The saturation field of the extended Hubbard model on a two-dimensional net with hexagons and four sites per cell

Spin-½ electrons move on an infinite two-dimensional lattice with sites A, B, C and D in each cell. Each cell's bonds, with the far end's cell offset in brackets, are of four types:
  α: A–B
  β: B–C, C–A(1,1)
  γ: C–D, C–D(1,0)
  δ: C–C(0,1)
Coordination numbers are 2 for A, B and D, and 6 for C.

  H = Σ_bonds [−t T_ij + V n_i n_j] + Σ_sites U d_i,

with T_ij = Σ_σ (c†_iσ c_jσ + h.c.), n_i = n_i↑ + n_i↓ and d_i = n_i↑ n_i↓. Here t = 1, V = 1 and U = 6. There is n = 1 electron per site. A field adds −ω times the total Sᶻ. What is the least ω = ω_c at which the state with all spins up is a ground state?

Bounds are rounded outwards (lower ones down, upper ones up), and Lanczos's values of Δ up; a tiny safety margin can shift even round values. Percentages come from the printed bounds.

A lower bound on ω_c. The polarized state cannot hop, and is an eigenstate of H with energy 1.5 per site. If one flipped spin changes H by Δ, a dilute gas of them wins for ω < −Δ. Apply S⁻_A − S⁻_B + 4 S⁻_C − S⁻_D, summed over the cells R with phase exp(ik·R) at k = (0, π). Lanczos's recursion from this state has the diagonal elements 0, 5, ≈5.5769, ≈6.1909, ≈6.3577 and squared couplings 336/19, 38219/1596, ≈22.241, ≈17.802. Numbers marked ≈ are rounded from exact fractions, which the later steps use. Two vectors give Δ = 2.5 − √(6.25 + 336/19) ≤ −2.3922, and further ones −3.2180, −3.5272 and −3.6173.
A larger basis has every configuration, up to translation, that H reaches in a few steps from a flip within one site. With 128 of them, the lowest Δ is about −2.778 at k = (0, 0), −3.198 at (0, π/2), −3.604 at (0, π), −3.216 at (2π/3, −2π/3), −2.645 at (π, 0), −2.982 at (π, π/2) and −3.378 at (π, π). At k = (0, π) the proved bounds are:
steps | configurations | ω_c is at least
1 | 16 | 2.7845
2 | 52 | 3.4148
3 | 128 | 3.6043
4 | 240 | 3.6608
6 | 560 | 3.6833
7 | 768 | 3.6851
The flip can also fall apart. A hole at k = (0, π) changes H by at most −8.9163, and a distant down electron at k = (0, 0) by at most 6.0000, so ω_c ≥ 2.9163, which is no better.

An upper bound. Spread the terms of one cell of H − ωSᶻ − μ Σ n_i over equivalent places in a cluster operator h, or in several (I, II, …). The whole is then a positive sum of symmetric copies of these, so if all spins up is lowest in each, it is an exact ground state. The table has the least ω for which this was proved, with each type of term's total shared equally and with the shares optimized. In equal sharing, each of several clusters counts once for every symmetric copy that it has per cell. The equivalent sites are A ~ B. Sites are named by position, so B10 is site B of cell (1,0).
row | sites | bonds | equal weights | optimized | excess over 3.6851 | seconds
(a) | A00 B00; B00 C00; C00 D00; C00 C01 | 1α; 1β; 1γ; 1δ | 12.001 | 5.945 | 61% | 0.2
(b) | B00 C00 D00; A00 B00 C00; C00 B01 C01 | 1β 1γ; 1α 1β; 1β 1δ | 9.297 | 5.816 | 58% | 0.3
(c) | A00 B00 C00; C00 D00 C01 | 1α 1β; 1γ 1δ | 8.710 | 5.541 | 50% | 0.2
(d) | A00 B00 C00 D00; C00 B01 C01 A11 | 1α 1β 1γ; 2β 1δ | 8.025 | 5.776 | 57% | 0.2
(e) | A00 B00 C00 D00; C00 A01 B01 C01 | 1α 1β 1γ; 1α 1β 1δ | 8.017 | 5.790 | 57% | 0.6
(f) | C00 D00 A01 B01 C01 | 1α 1β 1γ 1δ | 6.000 | 5.468 | 48% | 0.2
(g) | C00 A01 B01 C01 D01 | 1α 1β 1γ 1δ | 8.789 | 5.396 | 46% | 0.3
(h) | C00 C01 A11 B11 C11 D11 | 1α 2β 2γ 1δ | 5.945 | 5.035 | 37% | 0.8
(i) | C00 C01 D10 A11 B11 C11 D11 | 1α 2β 3γ 1δ | 6.810 | 4.977 | 35% | 4

Row (a), with sites numbered from 1 as listed, has bonds α 12 in I, β 12 in II, γ 12 in III and δ 12 in IV. At ω = 5.95 and μ = 5.966, take
  h on I = −T_12 − 0.904(d_1 + d_2)/2 + n_1 n_2 − 1.95(n_1 + n_2)/2 − 5.713(Sᶻ_1 + Sᶻ_2)/2.
  h on II = −2 T_12 + 12.904 d_1 − 0.398 d_2 + 2 n_1 n_2 − 9.982 n_1 − 1.732 n_2 − 6.187 Sᶻ_1 − 1.26 Sᶻ_2.
  h on III = −2 T_12 − 1.234 d_1 + 6 d_2 + 2 n_1 n_2 − 1.272 n_1 − 5.966 n_2 − 2.612 Sᶻ_1 − 5.95 Sᶻ_2.
  h on IV = −T_12 + 7.632(d_1 + d_2)/2 + n_1 n_2 − 2.962(n_1 + n_2)/2 − 2.078(Sᶻ_1 + Sᶻ_2)/2.
All spins up has −3.8065, −13.4375, −9.519 and −3.001. With Sᶻ lower by ½, 1, 3/2, … the lowest levels exceed that by about 0.001, 0.003, 2.86, 5.71 on I; 0.0008, 0.002, 5.60, 7.45 on II; 0.001, 0.003, 5.14, 8.56 on III; 0.0005, 0.001, 1.04, 2.08 on IV. So ω_c ≤ 5.95. The table's 5.945 has a separate certificate, not shown, with less rounded coefficients.

Row (c) has bonds α 12, β 23 in I and γ 12, δ 13 in II. At ω = 5.55 and μ = 6.285, take
  h on I = −T_12 − 2 T_23 + 1.045 d_1 + 10.955 d_2 − 0.421 d_3 + n_1 n_2 + 2 n_2 n_3 − 1.583 n_1 − 10.987 n_2 − 1.668 n_3 − 1.232 Sᶻ_1 − 9.868 Sᶻ_2 − 1.329 Sᶻ_3.
  h on II = −2 T_12 − T_13 + 4.147 d_1 + 2.274 d_3 + 6 d_2 + 2 n_1 n_2 + n_1 n_3 − 3.523 n_1 − 1.094 n_3 − 6.285 n_2 − 3.056 Sᶻ_1 − 1.165 Sᶻ_3 − 5.55 Sᶻ_2.
All spins up has −17.4525 and −12.7875. The levels exceed that by about 0.002, 0.004, 0.70, 1.22, 8.79, 12.43 on I; 0.002, 0.004, 1.18, 1.89, 7.27, 9.77 on II. So ω_c ≤ 5.55. The table's 5.541 has a separate certificate.

Row (f) has bonds α 34, β 45, γ 12, δ 15. At ω = 5.47 and μ = 6.266, take
  h = −T_34 − 2 T_45 − 2 T_12 − T_15 + 0.575 d_3 + 11.425 d_4 + 3.652 d_1 + 2.348 d_5 + 6 d_2 + n_3 n_4 + 2 n_4 n_5 + 2 n_1 n_2 + n_1 n_5 − 1.054 n_3 − 11.478 n_4 − 3.328 n_1 − 2.938 n_5 − 6.266 n_2 − 1.014 Sᶻ_3 − 9.926 Sᶻ_4 − 3.164 Sᶻ_1 − 2.306 Sᶻ_5 − 5.47 Sᶻ_2.
All spins up has −30.004. The levels exceed that by about 0.0005, 0.001, 0.34, 0.79, 1.80, 2.72, 8.05, 10.61, 18.61, 21.88. So ω_c ≤ 5.47. The table's 5.468 has a separate certificate.

Row (g) has bonds α 23, β 34, γ 45, δ 14. At ω = 5.4 and μ = 6.544, take
  h = −T_23 − 2 T_34 − 2 T_45 − T_14 + 0.38 d_2 + 11.62 d_3 + 1.542 d_1 + 4.458 d_4 + 6 d_5 + n_2 n_3 + 2 n_3 n_4 + 2 n_4 n_5 + n_1 n_4 − 0.932 n_2 − 12.156 n_3 − 0.941 n_1 − 5.603 n_4 − 6.544 n_5 − 0.946 Sᶻ_2 − 9.854 Sᶻ_3 − 1.242 Sᶻ_1 − 4.158 Sᶻ_4 − 5.4 Sᶻ_5.
All spins up has −30.976. The levels exceed that by about 0.001, 0.003, 0.24, 0.72, 1.94, 2.71, 7.35, 10.15, 17.81, 21.60. So ω_c ≤ 5.4. The table's 5.396 has a separate certificate.

Row (i) is best, and equal weights reach only 5.945. Result: 3.6851 ≤ ω_c ≤ 4.977. So no larger complex can lie more than 1.2919 per flip below the best of the trial states. The upper bound comes from row (i), by a separate certificate that is not shown.